Exactly solvable pieces for the spin-1/2 Heisenberg model on an eight-coordinated hexagonal net, J = (1, 1/2)

Spins 1/2 sit on an infinite eight-coordinated hexagonal net. Its 3D cell has three sites (A1 to A3), and A2(0,0,−1) is A2 shifted by (0,0,−1) cells. Each cell's twelve bonds form two symmetry classes:
class 1, J₁ = 1: A1–A2(0,0,−1), A1–A2(−1,0,−1), A1–A3(0,0,1), A1–A3(−1,−1,1), A2–A3, A2–A3(0,−1,0) (making separate nets)
class 2, J₂ = 1/2: A1–A2, A1–A2(−1,0,0), A1–A3, A1–A3(−1,−1,0), A2–A3(0,0,1), A2–A3(0,−1,1) (making a connected net)
H = Σ J Sᵢ·Sⱼ counts each bond once, with ħ = 1. Bound the ground-state energy per site, e.

Decimal bounds are rounded outwards (lower ones down, upper ones up). Gaps and percentages come from the printed numbers.

Let cₖ be the mean of ⟨S·S⟩ over class k. The classes have 2 and 2 bonds per site, so e = 2c₁ + c₂. An operator inequality on a small piece, averaged over its symmetry copies, constrains c₁ and c₂ in any state. Minimizing e under such constraints gives a lower bound. A piece's sites are numbered as listed, and a sum of spins shares its letter with its quantum number.

Single bonds allow −3/4 ≤ c₁, c₂ ≤ 1/4, so e ≥ −9/4, with the optimum c = (−3/4, −3/4).

Stars.
(a) On the four-arm star {A1, A2(0,0,−1), A3(0,0,1), A2(−1,0,−1), A3(−1,−1,1)}, K = S₂+S₃+S₄+S₅ and T = S₁+K give S₁·K = (1/2)T(T+1) − (1/2)K(K+1) − 3/8, with minimum −3/2 at (K, T) = (2, 3/2) (next −1 at (1, 1/2), then 0 at (0, 1/2)). Its four bonds of class 1 give 4c₁ ≥ −3/2, which the last optimum's −3 violates.
(b) On the eight-arm star {A1, A2, A3, A2(−1,0,0), A2(0,0,−1), A3(0,0,1), A2(−1,0,−1), A3(−1,−1,0), A3(−1,−1,1)}, K = S₂+…+S₉ and T = S₁+K give S₁·K = (1/2)T(T+1) − (1/2)K(K+1) − 3/8, with minimum −5/2 at (K, T) = (4, 7/2) (next −2 at (3, 5/2), then −3/2 at (2, 3/2)). Its bonds 1–5, 1–6, 1–7, 1–9 (class 1) and 1–2, 1–3, 1–4, 1–8 (class 2) give 4c₁ + 4c₂ ≥ −5/2, which the last optimum's −6 violates.
By (a) and (b), e = (1/4)(4c₁) + (1/4)(4c₁ + 4c₂) ≥ −3/8 − 5/8 = −1, now at c = (−3/8, −1/4).

Simplices.
(c) On the triangle {A1, A2, A3}, T = S₁+S₂+S₃ gives S₁·S₂ + S₁·S₃ + S₂·S₃ = (1/2)T(T+1) − 9/8, with minimum −3/4 at T = 1/2 (next 3/4 at 3/2). Its bonds 2–3 (class 1) and 1–2, 1–3 (class 2) give c₁ + 2c₂ ≥ −3/4, which the last optimum's −7/8 violates.
By (a) and (c), e = (3/8)(4c₁) + (1/2)(c₁ + 2c₂) ≥ −9/16 − 3/8 = −15/16, now at c = (−3/8, −3/16).

Complete multipartite pieces.
(d) On the complete bipartite graph of 2 + 4 sites {A1, A1(0,0,1), A2, A2(−1,0,0), A3(0,0,1), A3(−1,−1,1)}, K = S₁+S₂, L = S₃+S₄+S₅+S₆ and T = K+L give K·L = (1/2)T(T+1) − (1/2)L(L+1) − (1/2)K(K+1), with minimum −3 at (K, L, T) = (1, 2, 1) (next −2 at (1, 1, 0)). Its bonds 1–5, 1–6, 2–3, 2–4 (class 1) and 1–3, 1–4, 2–5, 2–6 (class 2) give 4c₁ + 4c₂ ≥ −3, which the last optimum's −9/4 satisfies.
They gain nothing, as c = (−3/8, −3/16) still satisfies the one inequality kept for these pieces.

Pieces with weighted inner bonds.
(e) On the four-triangle windmill {A1, A2, A3(0,0,1), A3, A2(0,0,−1), A2(−1,0,0), A3(−1,−1,1), A2(−1,0,−1), A3(−1,−1,0)}, K = S₂+S₃, L = S₄+S₅, M = S₆+S₇, N = S₈+S₉, P = K+L+M+N and T = S₁+P give 2S₁·P + S₈·S₉ + S₆·S₇ + S₄·S₅ + S₂·S₃ = T(T+1) − P(P+1) + (1/2)N(N+1) + (1/2)M(M+1) + (1/2)L(L+1) + (1/2)K(K+1) − 15/4, with minimum −4 at (K, L, M, N, P, T) = (0, 0, 0, 1, 1, 1/2), (0, 0, 1, 1, 2, 3/2), (0, 1, 1, 1, 3, 5/2) and (1, 1, 1, 1, 4, 7/2) (next −3), up to swapping like groups of sites. Its four class-1 and eight class-2 bonds, counted with their weights, give 8c₁ + 12c₂ ≥ −4, which the last optimum's −21/4 violates.
By (a) and (e), e = (1/3)(4c₁) + (1/12)(8c₁ + 12c₂) ≥ −1/2 − 1/3 = −5/6, now at c = (−3/8, −1/12).

Trial states give upper bounds.
Point the spins in a plane, with A1 at 0°, A2 at 95°, A3 at 265°, and turn them by 0°, 0° and 290° per cell along the three axes. Then c₁ = (1/6)cos 165° + (1/12)cos 170° and c₂ = (1/6)cos 95° + (1/12)cos 100°, so e ≤ −0.5151.
Put A3 down and A1 and A2 up in every cell. Then 4 of 6 and 4 of 6 bonds are antiparallel, so c = (−1/12, −1/12) and e ≤ −1/4 = −0.25.
On each antiparallel bond of class 1, with i up and j down, now apply exp(−2iθ SˣᵢSʸⱼ), and write s = sin θ, u = cos θ. These gates commute, and a partner of spin S shortens a site's mean spin by u^(2S). Summing 2S over a site's partners gives m = 2 (A1, A2) and 4 (A3). With g = uᵐ⁻¹, a gated bond's ⟨S·S⟩ is multiplied by gᵢgⱼ + s(gᵢ + gⱼ), and any other's by u^(2S) for each partner that its ends don't share:
  c₁ = −(1/12)u⁴ − (1/6)su − (1/6)su³
  c₂ = (1/12)u⁴ − (1/6)u⁶
At s = 0.38, c ≈ (−0.1697, −0.0434) and e ≤ −0.3828.
Or isolate the bonds {A1, A2(0,0,−1)}, {A2, A3(0,−1,0)} and {A1(0,0,1), A3(0,0,2)}, repeated by (1,1,−1), (1,0,0) and (0,1,1). Rotation-averaged ground states make all other bonds vanish. So e ≤ (−3 × 3/4)/6 = −3/8 = −0.375.

Each row keeps the pieces above it, except in the last column. Gaps run from the exact fractions above to the −0.5151 of the coplanar state, relative to its magnitude.
pieces added | inequalities kept for these pieces (the strongest for each left side) | e ≥ | gap | e ≥ from these and single bonds
single bonds | 4 | −2.2500 | 337% | −2.2500
stars | 7 | −1.0000 | 94% | −1.0000
simplices | 1 | −0.9375 | 82% | −1.5000
complete multipartite pieces | 1 | −0.9375 | 82% | −1.5000
pieces with weighted inner bonds | 26 | −0.8334 | 62% | −0.9167
The last column also rests on:
  6c₁ + 3c₂ ≥ −11/4, from weights 2 (1–2, 1–3, 1–4, 1–5) and 1 (4–5) on the 5-site piece {A1, A2(0,0,−1), A2(−1,0,−1), A2, A3(0,0,1)}
  for simplices, e = (3/2)c₁ + (1/2)(c₁ + 2c₂) ≥ −9/8 − 3/8 = −3/2
  for complete multipartite pieces, e = c₁ + (1/4)(4c₁ + 4c₂) ≥ −3/4 − 3/4 = −3/2
  for pieces with weighted inner bonds, e = (1/3)(6c₁ + 3c₂) ≥ −11/12
Of the inequalities kept in all rows together, 29 aren't printed above, as no bound in the table needs them.

So −0.8334 ≤ e ≤ −0.5151. The coplanar state, with c ≈ (−0.24305, −0.02900), leaves slack 0.5278 in (a) and 1.7076 in (e). Multiplied by 1/3 and 1/12, that is 55% and 45% of the gap of 0.3183. With e ≤ −0.5151, single bonds and the lettered inequalities force −0.375 ≤ c₁ ≤ −0.136; −0.243 ≤ c₂ ≤ 0.235.

Varying J₂ alone also uses:
  2c₁ + 8c₂ ≥ −5/2, from weights 2 (1–2, 1–3, 1–4, 1–5) and 1 (2–3, 4–5) on the bow tie {A1, A2, A3, A2(−1,0,0), A3(−1,−1,0)}
The bound is then a broken line:
J₂ | optimal c | e ≥
0 to 3/2 | (−3/8, −1/12) | −3/4 − (1/6)J₂
3/2 to 2 | (−1/20, −3/10) | −1/10 − (3/5)J₂